Bounds on the spin states of ions of spin 1/2 and 1 joined by two ligands at 105°

The cluster has seven orbitals and 11 electrons, with model parameters in eV:
- ion A: orbital d₁ at ε = 0; U = 4
- ligands L and M: orbitals x and y at ε = −8; U = 4, J = 0.8
- ion B: orbitals d₁ and d₂ at ε = −2.4; U = 4, J = 0.8
Each atom has Σ εᵢnᵢ + U Σ nᵢ↑nᵢ↓, plus Kanamori's (U − 5J/2)nᵢnⱼ − 2J Sᵢ·Sⱼ + J(c†ᵢ↑c†ᵢ↓cⱼ↓cⱼ↑ + h.c.) for each pair of its orbitals. The hopping −t Σσ (c†ᵢσ cⱼσ + h.c.) has t = 0.63 for A(d₁)–L(x) and A(d₁)–M(x); t = −0.63 for B(d₁)–L(x) and B(d₁)–M(x); t = 0.49 for A(d₁)–L(y), B(d₁)–L(y), A(d₁)–M(y) and B(d₁)–M(y); t = 0.1 for A(d₁)–B(d₁).

E(S) is this finite model's lowest energy with total spin S, measured from −35.2 eV, the rounded minimum without hopping. Which spin is lowest, and how much of the Hilbert space does a proof need?

Bounds are rounded outwards (lower ones down, upper ones up, after a tiny safety margin that can shift even round values). Unless stated otherwise, differences and percentages come from the printed numbers.

Write n(s) for an atom with n electrons and spin s. The atomic multiplets used below are
- A: 0(0) at 0; 1(1/2) at 0; 2(0) at 4
- L and M: 2(1) at −14.4; 2(0) at −12.8 and −11.2; 3(1/2) at −16; 4(0) at −16
- B: 1(1/2) at −2.4; 2(1) at −3.2; 2(0) at −1.6; 3(1/2) at 0.8

Sort the states of spin S into classes by the multiplet on each atom, merging classes that differ by a symmetry of the bond pattern. If a state's parts have lengths xₖ, then ⟨H⟩ ≥ Σ fₖxₖ² − 2Σ τₖₗxₖxₗ, where fₖ is class k's atomic energy and τₖₗ, for l < k, is the norm of the hopping between two classes. So this comparison matrix's lowest eigenvalue bounds E(S) from below. H also conserves the parity of the electron count in each of {A(d₁), L(x), L(y), M(x), M(y), B(d₁)} and B(d₂), so each parity sector can have its own matrix, and E(S) is at least the least of their bounds. Numerically a lowest state lies in (even, odd) for S = 1/2 and 3/2. There the matrix has 11 classes for S = 1/2 and five classes for S = 3/2.

class | A L M B | f | τ to earlier rows, S = 1/2 | τ to earlier rows, S = 3/2 | x² at the bound, S = 1/2 | true weight
1 | 1(1/2) 4(0) 4(0) 2(1) | 0 | – | – | 0.733 | 0.869
2 | 1(1/2) 4(0) 4(0) 2(0) | 1.6 | – | no such state | 0.039 | 0.00007
3 | 0(0) 4(0) 4(0) 3(1/2) | 4 | 0.122 to 1, 0.0707 to 2 | no such state | 0.019 | 0.003
4 | 1(1/2) 4(0) 3(1/2) 3(1/2) | 4 | 1.13 to 1, 1.13 to 2, 1.60 to 3 | 1.13 to 1 | 0.113 | 0.062
5 | 2(0) 4(0) 3(1/2) 2(1) | 4 | 1.13 to 1, 0.100 to 4 | 1.13 to 1, 0.100 to 4 | 0.070 | 0.061
6 | 2(0) 4(0) 4(0) 1(1/2) | 4.8 | 0.122 to 1, 0.0707 to 2, 1.38 to 5 | no such state | 0.009 | 0.002
7 | 2(0) 4(0) 3(1/2) 2(0) | 5.6 | 1.13 to 2, 0.100 to 4, 0.798 to 6 | no such state | 0.005 | 0.0001
8 | 2(0) 3(1/2) 3(1/2) 3(1/2) | 8 | 1.13 to 4, 0.977 to 5, 0.977 to 7 | 1.13 to 4, 1.13 to 5 | 0.007 | 0.002
9 | 2(0) 4(0) 2(1) 3(1/2) | 9.6 | 0.798 to 4, 0.399 to 5, 0.691 to 7 | 0.798 to 4, 0.798 to 5 | 0.002 | 0.0003
10 | 2(0) 4(0) 2(0) 3(1/2) | 11.2 | 0.798 to 4, 0.691 to 5, 0.399 to 7 | no such state | 0.002 | 0.0009
11 | 2(0) 4(0) 2(0) 3(1/2) | 12.8 | 0.798 to 4, 0.691 to 5, 0.399 to 7 | no such state | 0.001 | 0.00008

With their entries unrounded, the matrices' lowest eigenvalues are at least −0.827 and −0.622. Next, keep all states below a cut in f. Alone they give an upper bound. Keeping their coupling to the rest, whose own block is replaced by floors from its comparison matrix, gives a lower bound. For S = 1/2 the cuts keep 1, 3, 36, 72 and 96 of 112 states. The last row is a verified diagonalization, and the others took 0.3 s in all.

method | E(1/2) | E(3/2)
classes by charge alone | ≥ −1.100 | ≥ −0.636
classes by multiplet | ≥ −0.943 | ≥ −0.636
classes by multiplet and parity | ≥ −0.827 | ≥ −0.622
cut at 1 eV | [−0.827, 0.001] | [−0.622, 0.001]
cut at 3 eV | [−0.827, 0.001] | [−0.622, 0.001]
cut at 6 eV | [−0.612, −0.579] | [−0.587, −0.556]
cut at 10 eV | [−0.612, −0.600] | [−0.587, −0.586]
cut at 16 eV | [−0.612, −0.611] | [−0.587, −0.586]
all states | [−0.6116, −0.6115] | [−0.5861, −0.5860]

For S = 1/2 the multiplet bound in the sector shown misses the last row's upper end by 0.2155 eV, or 35% of |E(1/2)|, which measures the gain from hopping. Making the true state's couplings between classes all negative accounts for <0.1% of the unrounded slack; that part is interference around loops of classes. The ground state is a doublet, and the quartet is 25.4 to 25.6 meV higher. Given its upper bound, the rows down to the cut at 6 eV already exclude the other spin shown.

With every hopping scaled, the bound by multiplet and parity and a numerical eigenvector give these brackets.

factor | E(1/2) | E(3/2) | width/|E(1/2)|
0.25 | [−0.0418, −0.0402] | [−0.03995, −0.03953] | 4.0%
0.5 | [−0.178, −0.159] | [−0.1594, −0.1553] | 12%
1.5 | [−2.009, −1.294] | [−1.332, −1.219] | 55%
2 | [−3.508, −2.147] | [−2.220, −1.991] | 63%